Contact forces on a line: energy bounds for AAAABC with masses 2 : 2 : 1

Particles on a continuous line, at zero total momentum, have H = Σpᵢ²/2mᵢ − Σgᵢⱼ δ(xᵢ − xⱼ), with ħ = 1, masses m_A = 2, m_B = 2 and m_C = 1, and couplings g_AA = 3, g_AB = 3, g_AC = 2 and g_BC = 2. Like particles are bosons. Bound the bottom E of the spectrum of AAAABC, and test its stability.

Bounds given as decimals are rounded outwards (lower ones down, upper ones up), and decimal values of ε down. Percentages come from the printed numbers.

Pairs. If the kinetic energy is shared out as Σaᵢⱼpᵢⱼ², with pᵢⱼ conjugate to xᵢ − xⱼ, each attractive pair contributes at least −g²/4a. With μ the reduced mass, the naive a = 1/(10μ) drops the pairs' overall motion, and Hall and Post's a = (mᵢ + mⱼ)/(2μΣm) does not. Their optimized version also mixes spectators' momenta into each pᵢⱼ (particles are numbered alphabetically). Percentages are gaps to the best upper bound, relative to its size.
The attractive pairs AA, AB, AC and BC get a = (1/10, 1/10, 3/20, 3/20) and E ≥ 6 × (−45/2) + 4 × (−45/2) + 4 × (−20/3) − 20/3 = −775/3 (124%), or a = (2/11, 2/11, 9/44, 9/44) and E ≥ 6 × (−99/8) + 4 × (−99/8) + 4 × (−44/9) − 44/9 = −5335/36 (28%). With p₁₂ = (p₁ − p₂)/2, p₁₅ = (p₁ − p₅)/2, p₁₆ = (p₁ − p₆)/2 + (1/4)(p₂ + p₃ + p₄ + p₅) and p₅₆ = (p₅ − p₆)/2 + (1/4)(p₁ + p₂ + p₃ + p₄), the shares can be a = (0.1914, 0.1914, 0.1718, 0.1718), rounded down, and E ≥ −146.7 (27%).

Orderings. Cut space into the orderings of the particles, and split each contact's g into shares y and y′ for the two orderings that meet there. In one ordering, give the particles numbers u that step up by y from left to right. Completing the squares |∂ᵢΨ + 2mᵢuᵢΨ|², with Σmu shifted to 0, absorbs those shares and leaves the energy ε = −2[Σmu² − (Σmu)²/Σm], so E ≥ min ε. One choice is y = g/2. Another is Barta's, 2mᵢuᵢ = −∂ᵢ ln ψ for ψ = exp(−Σκᵢⱼ|xᵢ − xⱼ|) with κ = μg, and then ε is ψ's local energy. Mirror images are counted together.
Here κ = 3 (AA), 3 (AB), 4/3 (AC) and 4/3 (BC).
ordering | ε for y = g/2 | 2mu from ψ | its ε
AAAABC | −1310/11 | −40/3, −22/3, −4/3, 14/3, 32/3, 20/3 | −1030/9
AAAACB | −1246/11 | −40/3, −22/3, −4/3, 14/3, 4, 40/3 | −1046/9
AAABAC | −1310/11 | −40/3, −22/3, −4/3, 14/3, 32/3, 20/3 | −1030/9
AAABCA | −1246/11 | −40/3, −22/3, −4/3, 14/3, 4, 40/3 | −1046/9
AAACAB | −1214/11 | −40/3, −22/3, −4/3, 4/3, 22/3, 40/3 | −1054/9
AAACBA | −1214/11 | −40/3, −22/3, −4/3, 4/3, 22/3, 40/3 | −1054/9
AABAAC | −1310/11 | −40/3, −22/3, −4/3, 14/3, 32/3, 20/3 | −1030/9
AABACA | −1246/11 | −40/3, −22/3, −4/3, 14/3, 4, 40/3 | −1046/9
AABCAA | −1214/11 | −40/3, −22/3, −4/3, 4/3, 22/3, 40/3 | −1054/9
AACAAB | −1214/11 | −40/3, −22/3, −4/3, 4/3, 22/3, 40/3 | −1054/9
AACABA | −1214/11 | −40/3, −22/3, −4/3, 4/3, 22/3, 40/3 | −1054/9
ABAAAC | −1310/11 | −40/3, −22/3, −4/3, 14/3, 32/3, 20/3 | −1030/9
ABAACA | −1246/11 | −40/3, −22/3, −4/3, 14/3, 4, 40/3 | −1046/9
ACAAAB | −1246/11 | −40/3, −4, −14/3, 4/3, 22/3, 40/3 | −1046/9
BAAAAC | −1310/11 | −40/3, −22/3, −4/3, 14/3, 32/3, 20/3 | −1030/9
Halving is limited by AAAABC, where u = (0, 3/2, 3, 9/2, 6, 7) and E ≥ −2[184 − 37²/11] = −1310/11 (3.1%). Barta's choice is limited by AAACAB, and gives E ≥ −1054/9 (1.4%).

Best shares. Maximizing min ε, with y + y′ ≥ g at each contact, is a convex problem, whose solution is rounded here. The last column compares its multipliers with the orderings' probabilities in the best one-term trial state shown below, each rounded so that they add up to 1.
ordering | y | ε | probability
AAAABC | 1.5, 1.5, 1.5, 1.5, 0.745 | −115.6 | 0.102 / 0.104
AAAACB | 1.5, 1.5, 1.5, 0.873, 1.255 | −115.6 | 0.053 / 0.052
AAABAC | 1.5, 1.5, 1.5, 1.5, 0.745 | −115.6 | 0.102 / 0.104
AAABCA | 1.5, 1.5, 1.5, 0.873, 1.255 | −115.6 | 0.053 / 0.052
AAACAB | 1.5, 1.5, 1, 1.127, 1.5 | −115.5 | 0.045 / 0.044
AAACBA | 1.5, 1.5, 1, 1.127, 1.5 | −115.5 | 0.045 / 0.044
AABAAC | 1.5, 1.5, 1.5, 1.5, 0.745 | −115.6 | 0.102 / 0.104
AABACA | 1.5, 1.5, 1.5, 0.872, 1.255 | −115.5 | 0.053 / 0.052
AABCAA | 1.5, 1.5, 1, 1.128, 1.5 | −115.6 | 0.045 / 0.044
AACAAB | 1.5, 1.127, 1, 1.5, 1.5 | −115.5 | 0.045 / 0.044
AACABA | 1.5, 1.127, 1, 1.5, 1.5 | −115.5 | 0.045 / 0.044
ABAAAC | 1.5, 1.5, 1.5, 1.5, 0.745 | −115.6 | 0.102 / 0.104
ABAACA | 1.5, 1.5, 1.5, 0.873, 1.255 | −115.6 | 0.053 / 0.052
ACAAAB | 1.255, 0.873, 1.5, 1.5, 1.5 | −115.6 | 0.053 / 0.052
BAAAAC | 1.5, 1.5, 1.5, 1.5, 0.745 | −115.6 | 0.102 / 0.104
So E ≥ −115.6, and with six decimals in y, E ≥ −115.501 (0.0043%, 0.1 s).

Upper bounds. The state exp(−Σ c × gap between neighbours) is continuous if each rate c depends only on the two groups that the gap separates, and an ordering then has weight Π1/c, as does its mirror image.
Barta's ψ has c = 40/3 (A|AAABC), 40/3 (B|AAAAC), 20/3 (C|AAAAB), 62/3 (AA|AABC), 62/3 (AB|AAAC), 52/3 (AC|AAAB), 52/3 (BC|AAAA), 22 (AAA|ABC) and 22 (AAB|AAC), and the weighted mean of its ε gives E ≤ −5890/51. A sum of six such terms gives −115.496 (0.5 s).

Result. The same method bounds the fragments, whose energies are the break-up thresholds. For the whole cluster, −115.501 ≤ E ≤ −115.496. The thresholds obey E(AAAAB) ≥ −90.000, E(AAABC) ≥ −61.634, E(AAAAC) ≥ −61.634 and E(AAAA) + E(BC) ≥ −46.334, and the rest are no lower than the last, so AAAABC is stable by at least 25.